Two-electron density-matrix bounds for cyanogen iodide (ICN), (12e, 10o)

The model geometry is linear, with these bond lengths in Å: C–I 2.00; C–N 1.16. H is the Coulomb Hamiltonian of 12 electrons in the 10 natural orbitals of a ¹A₁ CASSCF/def2-SVP (core potential on I) solution, with 13 inner orbitals (8 a₁, 1 a₂, 2 b₁, 2 b₂) kept full. This finite model is defined by its integrals in double precision, and its lower bounds say nothing about the continuum.

Orbitals (C2v labels; main atomic weights):
1 (b₁), 2 (b₂): I 5pπ
3 (a₁): σ(C–N); N 2p 58%, C 2s 23%
4 (a₁): σ(C–I); I 5p 45%, C 2p 29%
5 (b₁), 6 (b₂): π(C–N); N 2p 53%, C 2p 47%
7 (b₁), 8 (b₂): π*(C–N); C 2p 50%, N 2p 47%
9 (a₁): σ*(C–I); I 5p 46%, C 2s 35%
10 (a₁): σ*(C–N); C 2p 35%, N 2p 20%, N 2s 20%

The determinant Φ with occupations |2222220000⟩ lies at −388.8540 hartree. E is H's lowest singlet eigenvalue, in millihartree (mEh) from there, and −E will be called the correlation energy. How closely does each positivity condition bound E, and what does it forbid?

Energy bounds are rounded outwards (lower ones down, upper ones up). The gaps and percentages that follow come from the printed numbers, and are rounded down where marked ≥.

⟨H⟩ is linear in the one- and two-electron density matrices (the moments), so its minimum under conditions that every state obeys is a lower bound, here certified in interval arithmetic. The minimizing moments are called the optimum. With annihilators a, occupations n = a†a and their total N, ⟨B†B⟩ ≥ 0 for any linear combination B of monomials aa (D), a†a† (Q) or a†a (G). For aaa (T1) or a†aa (T2), the three-electron terms cancel in ⟨B†B + BB†⟩ ≥ 0. The moments are spin-invariant, and obey the sum rules ⟨X(N − 12)⟩ = ⟨XS_z⟩ = 0 for X = 1 or a†a. So the 12 electrons form 21 singlet and 45 triplet pairs, and the 8 holes 10 and 18. The 755 distinct moments fill blocks of these sizes.
operators | A₁ | A₂ | B₁ | B₂
D, Q, spin 0 | 22 | 9 | 12 | 12
D, Q, spin 1 | 12 | 9 | 12 | 12
G, spin 0 | 34 | 18 | 24 | 24
G, spin 1 | 34 | 18 | 24 | 24
T1, spin 1/2 | 92 | 72 | 83 | 83
T1, spin 3/2 | 28 | 36 | 28 | 28
T2, spin 1/2 | 280 | 216 | 252 | 252
T2, spin 3/2 | 120 | 108 | 111 | 111

H couples Φ by V = 249 mEh to a function with occupations |2222111100⟩ that lies Δ = 1202 above it, so those two alone reach about Δ/2 − √(V² + Δ²/4) = −50. Full CI (3,588 ¹A₁ functions) gives a state Ψ with the leading weights |2222220000⟩ 0.910, |2222111100⟩ 0.018, |2222022000⟩ 0.015, |2222200200⟩ 0.015, |2220220020⟩ 0.0093, |2212121001⟩ 0.0037 and occupations 1.997, 1.997, 1.980, 1.965, 1.936, 1.936, 0.067, 0.067, 0.038, 0.017. Ψ proves E ≤ −154.743 and is numerically exact, so a lower bound's gap to that is its own slack. Among cheaper upper bounds, CISD (97 functions) gives −142.1, CISDT (473 functions) gives −142.8 and CISDTQ (1,435 functions) gives −154.31.

In the ladder, Pauli caps each spin orbital at one electron. An eigenvalue is the least value of a condition's mean square over B with coefficients of norm 1, and the last column has those below −10⁻⁵ of the next two conditions, at each optimum.
conditions | E ≥ | gap | gap over −E | seconds | eigenvalues
D | −11229 | 11074.257 | 7157% | 0.4 | Q −5.0, G −30
D+Pauli | −8274 | 8119.257 | 5247% | 0.4 | Q −1.0, G −10
DQ | −1025 | 870.257 | 562% | 0.5 | G −1.8, T1 −0.34
DG | −183.3 | 28.557 | 18% | 0.6 | Q −0.063, T1 −0.059
DQG | −171.31 | 16.567 | 11% | 0.8 | T1 −0.0081, T2 −0.012
DQG+T1 | −163.35 | 8.607 | 5.6% | 1.9 | T2 −0.0045
DQG+T2 | −155.908 | 1.165 | 0.75% | 17 | –
DQG+T1+T2 | −155.908 | 1.165 | 0.75% | 22 | –

D alone lets orbital 3 [σ(C–N)] hold 5.63 electrons, and Pauli closes 27% of the D gap.

The D+Pauli optimum violates Q, for example on orbital 1 [I 5pπ]. For B = a†₁↑a†₁↓, B†B = (1−n₁↑)(1−n₁↓) = 1 − n₁↑ − n₁↓ + n₁↑n₁↓ has the rounded mean 0.000 in Ψ, but −0.990 in that optimum. In all, Q closes 89% of the D+Pauli gap. Imposing this inequality alone gives E ≥ −7918, or 4.9% of the gain from Q.

The DQ optimum violates G, for example on orbitals 7, 8 [π*(C–N)]. For B = a†₇↑a₈↑, B†B = (1−n₇↑)n₈↑ = n₈↑ − n₇↑n₈↑ has the mean 0.029 in Ψ, but −0.127 in that optimum. In all, G closes 98% of the DQ gap. Imposing this inequality alone gives E ≥ −1013, or 1.4% of the gain from G. All of G on these 2 orbitals gives E ≥ −1010, or 1.8% of that gain.

The DG optimum violates Q, for example on orbitals 5 [π(C–N)] and 7 [π*(C–N)]. Take B₁ = a†₇↑a†₇↓ and B₂ = a†₅↑a†₅↓.
rounded mean of | Ψ | DG
B₁†B₁ = (1−n₇↑)(1−n₇↓) = 1 − n₇↑ − n₇↓ + n₇↑n₇↓ | 0.952 | 0.951
B₂†B₂ = (1−n₅↑)(1−n₅↓) = 1 − n₅↑ − n₅↓ + n₅↑n₅↓ | 0.018 | 0.013
B₁†B₂ = a₇↓a₇↑a†₅↑a†₅↓ = a†₅↑a†₅↓a₇↓a₇↑ | −0.127 | −0.145
In the last column the cross term's size exceeds the Cauchy–Schwarz limit √(0.951×0.013) = 0.111. For B = B₁ + 5B₂, ⟨B†B⟩ = 0.951 + 25×0.013 − 10×0.145 = −0.174, against 0.132 in Ψ. In all, Q closes 42% of the DG gap. Imposing this 2×2 block alone gives E ≥ −183.1, or 1.7% of the gain from Q. All of Q on these 2 orbitals gives E ≥ −183.1, or 1.7% of that gain.

The DQG optimum violates T1, for example on orbitals 4 [σ(C–I)] and 9 [σ*(C–I)]. For B = a₉↓a₉↑a₄↑ (braces are anticommutators), {B†, B} = n₄↑n₉↑n₉↓ + (1−n₄↑)(1−n₉↑)(1−n₉↓) = 1 − n₄↑ − n₉↑ − n₉↓ + n₄↑n₉↑ + n₄↑n₉↓ + n₉↑n₉↓ has the mean 0.0029 in Ψ, but −0.0015 in that optimum. In all, T1 closes 48% of the DQG gap. Imposing this inequality alone gives E ≥ −171.27, or 0.5% of the gain from T1. All of T1 on these 2 orbitals gives E ≥ −171.27, or 0.5% of that gain.

The DQG optimum violates T2, for example on orbitals 4 [σ(C–I)], 5 [π(C–N)], 7 [π*(C–N)] and 9 [σ*(C–I)]. Take B₁ = a†₅↓a₇↑a₄↑ and B₂ = a†₄↓a₉↑a₄↑.
rounded mean of | Ψ | DQG
{B₁†, B₁} = n₄↑(1−n₅↓)n₇↑ + (1−n₄↑)n₅↓(1−n₇↑) = n₅↓ − n₄↑n₅↓ + n₄↑n₇↑ − n₅↓n₇↑ | 0.0330 | 0.0310
{B₂†, B₂} = n₄↑(1−n₄↓)n₉↑ + (1−n₄↑)n₄↓(1−n₉↑) | 0.0034 | 0.0017
{B₁†, B₂} = −[n₄↑ + (1−n₄↑)]a†₄↓a†₇↑a₉↑a₅↓ = −a†₄↓a†₇↑a₉↑a₅↓ | −0.0061 | −0.0107
In the last column the cross term's size exceeds the Cauchy–Schwarz limit √(0.0310×0.0017) = 0.0073. For B = B₁ + 3B₂, ⟨B†B + BB†⟩ = 0.0310 + 9×0.0017 − 6×0.0107 = −0.0179, against 0.0270 in Ψ. In all, T2 closes 93% of the DQG gap. Imposing this 2×2 block alone gives E ≥ −171.22, or 0.6% of the gain from T2. All of T2 on these 4 orbitals gives E ≥ −171.09, or 1.4% of that gain.

T2 closes 86% of the DQG+T1 gap. Its eigenvalue −0.0045 at that optimum belongs to B = 0.43 n₇↑a₅↑ − 0.32 a†₈↑a₇↑a₆↑ + 0.28 n₇↓a₅↑ − 0.21 a†₈↓a₇↑a₆↓ − 0.21 n₅↓a₅↑ + …

The optima's moments, here and above, are uncertified. In this selection, n with no arrow counts both spins, and S is an orbital's spin.
rounded mean of | Ψ | DQG+T1+T2 | DQG+T1 | DQG | DQ
n₁, n₂ | 1.997 | 1.997 | 1.994 | 1.995 | 1.856
n₃ | 1.980 | 1.980 | 1.978 | 1.977 | 1.671
n₄ | 1.965 | 1.965 | 1.964 | 1.958 | 1.776
n₅, n₆ | 1.936 | 1.934 | 1.928 | 1.926 | 1.660
n₇, n₈ | 0.067 | 0.069 | 0.073 | 0.077 | 0.340
n₉ | 0.038 | 0.039 | 0.049 | 0.049 | 0.511
n₁₀ | 0.017 | 0.017 | 0.018 | 0.021 | 0.329
a†₇↑a†₇↓a₅↓a₅↑ | −0.127 | −0.128 | −0.132 | −0.132 | −0.414
a†₉↑a†₉↓a₄↓a₄↑ | −0.099 | −0.099 | −0.096 | −0.102 | −0.114
a†₁₀↑a†₁₀↓a₃↓a₃↑ | −0.036 | −0.037 | −0.043 | −0.053 | −0.085
S₅·S₇ | −0.015 | −0.015 | −0.016 | −0.015 | 0.007
S₅·S₆ | −0.007 | −0.008 | −0.009 | −0.010 | 0.075

So −155.908 ≤ E ≤ −154.743. CISD provably holds at least 142.1/171.31 ≥ 82.9% of the correlation energy by DQG, and 142.1/155.908 ≥ 91.1% by DQG+T1+T2.